Temple's bound for H₅⁴⁺ as a piece of the face-centred cubic lattice

Nuclei 1–5, each of charge 1, are fixed at (0,0,0), (0,1,1), (1,1,0), (1,1,2) and (2,2,2), in units of 4/√2. An electron in ℝ³, at distances r₁, …, r₅ from them, has H = −½Δ − 1/r₁ − … − 1/r₅ in atomic units. We enclose its ground energy E from a trial function's mean ⟨H⟩ and variance σ².

Bounds are rounded outwards (lower ones down, upper ones up), and gaps come from the printed numbers. Each basis's ⟨H⟩ and Eckart's numerator are rounded up, and ρ and Eckart's denominator down.

The point group is C₁, and no two sites are equivalent. The distances, which the sums use unrounded, are
site | to 1 | to 2 | to 3 | to 4 | to 5 | others' charge/distance, summed | ⟨H⟩ in its 1s orbital
1 | 0 | 4 | 4 | 6.93 | 9.80 | 0.746 | −1.25
2 | 4 | 0 | 4 | 4 | 6.93 | 0.894 | −1.39
3 | 4 | 4 | 0 | 5.66 | 6.93 | 0.821 | −1.32
4 | 6.93 | 4 | 5.66 | 0 | 4 | 0.821 | −1.32
5 | 9.80 | 6.93 | 6.93 | 4 | 0 | 0.641 | −1.14

If ρ is at most the next level, then ⟨(H−E)(H−ρ)⟩ ≥ 0, so E ≥ ⟨H⟩ − σ²/(ρ − ⟨H⟩) once ⟨H⟩ < ρ. Birman–Schwinger with N Sturmian shells on each of the 5 sites and a bounded tail certifies these floors under the first three levels:
N | lowest | second | third | time
2 | −2.73 | −2.73 | −2.73 | 30 ms
4 | −1.70 | −1.66 | −1.65 | 60 ms
6 | −1.52 | −1.43 | −1.39 | 0.2 s
8 | −1.48 | −1.37 | −1.33 | 1.9 s
9 | −1.471 | −1.355 | −1.313 | 4.3 s
So take ρ = −1.36.

As a first trial function u, add up
3e^(−0.6r₁²);
2e^(−0.08r₂²) + 10e^(−0.6r₂²);
e^(−0.08r₃²) + 5e^(−0.6r₃²);
4e^(−0.6r₄²);
e^(−0.6r₅²).
With T = −½Δ and V = T − H, normalized u has ⟨T⟩ = 0.3665, ⟨V⟩ = 1.7492, ‖Tu‖² = 0.457, 2⟨Tu,Vu⟩ = 1.894 and ⟨V²⟩ = 3.667. So ⟨H⟩ is in [−1.3828, −1.3827] and σ² = ‖Hu‖² − ⟨H⟩² ≈ 0.457 − 1.894 + 3.667 − 1.912, from unrounded integrals, is at most 0.318, which gives E ≥ −1.3828 − 0.318/0.0227 ≥ −15.4.

Now give each site Gaussians with exponents 0.015×2.5ʲ, j = 0–31 for s, 1–10 for p, 1–6 for d and 2–4 for f; the interval integrals take 16 s. Temple uses the Ritz vector, and Lehmann's bound is Temple's maximized over the basis, which grows in j or in angular momentum, whichever gives the smaller σ². The split is the percentage of σ² within 0.15 of a site, from 0.15 to 1.5, and beyond 1.5 (uncertified).
basis | size | ⟨H⟩ | σ² ≤ | split | Temple | Lehmann | its gap/(−E)
s, j≤3 | 20 | −1.370 | 0.217 | 35/52/13 | −23.07 | −21.41 | 1377%
sp, j≤3 | 65 | −1.400 | 0.184 | 39/53/8 | −6.00 | −5.69 | 295%
sp, j≤6 | 125 | −1.451 | 0.175 | 86/13/1 | −3.38 | −2.95 | 103%
sp, j≤10 | 205 | −1.454 | 0.0388 | 96/1/3 | −1.87 | −1.83 | 26%
sp, j≤15 | 230 | −1.4540 | 0.00543 | 71/7/22 | −1.512 | −1.510 | 3.8%
sp, j≤20 | 255 | −1.4540 | 0.00203 | 23/19/58 | −1.476 | −1.473 | 1.3%
spd, j≤20 | 405 | −1.45497 | 0.000537 | 74/6/20 | −1.4607 | −1.4604 | 0.37%
spd, j≤25 | 430 | −1.45497 | 0.000180 | 24/17/59 | −1.4569 | −1.4567 | 0.12%
spdf, j≤25 | 535 | −1.455021 | 6.26×10⁻⁵ | 64/12/24 | −1.45568 | −1.45562 | 0.041%
spdf, j≤31 | 565 | −1.455021 | 2.54×10⁻⁵ | 12/29/59 | −1.45529 | −1.45524 | 0.015%
In the last row Temple's bound is 2.54×10⁻⁵/0.0950 ≈ 0.00027 under ⟨H⟩, and beats the Sturmian floor −1.471.

Raising the top exponent from 143 to 13970 divides σ² by 7.1 and lifts Temple's bound by 0.36, while the unrounded ⟨H⟩ moves by 1×10⁻⁵. A missing cusp costs variance in proportion to (charge × ψ)² at the site. The best ψ has |ψ| = 0.13 at {1}, |ψ| = 0.41 at {2}, |ψ| = 0.22 at {3}, |ψ| = 0.15 at {4} and |ψ| = 0.017 at {5}, which, counting every site, predicts shares of 6%, 66%, 19%, 9% and <1% (rounded to total 100%); within 0.15 of the sites, the row sp, j≤10 has 6%, 67%, 18%, 9% and <1%.

Leaving out some of the 565 functions moves the two unrounded bounds as follows:
left out | ⟨H⟩ rises by | Lehmann falls by
j>10 | 9.8×10⁻⁶ | 0.34
exponents up to 0.0375 | 3.6×10⁻⁷ | 8.6×10⁻⁶
p | 0.0036 | 0.055
d | 0.00067 | 0.010
f | 4.5×10⁻⁵ | 0.0011
those on {1} | 0.0041 | 0.011
those on {2} | 0.044 | 0.28
those on {3} | 0.010 | 0.018
those on {4} | 0.0049 | 0.0055
those on {5} | 9.6×10⁻⁵ | 0.00044

The second level's floor from N = 4, −1.66, is under E itself and can't serve as ρ. With ρ = −1.43 from N = 6, Temple's last gap would be 0.0010 in place of 0.00027. Lehmann's method with two levels under ρ = −1.32 gives E ≥ −1.45517. Its floor for the second level, with the second Ritz value, puts that level in [−1.3336, −1.3321], which is [0.1214, 0.1231] above E. By Eckart's inequality, at most (⟨H⟩ − E)/(ρ − E) ≤ 0.00015/0.0951 ≤ 0.0016 of the last Ritz vector's squared norm lies outside the true state. Altogether −1.45517 ≤ E ≤ −1.455021.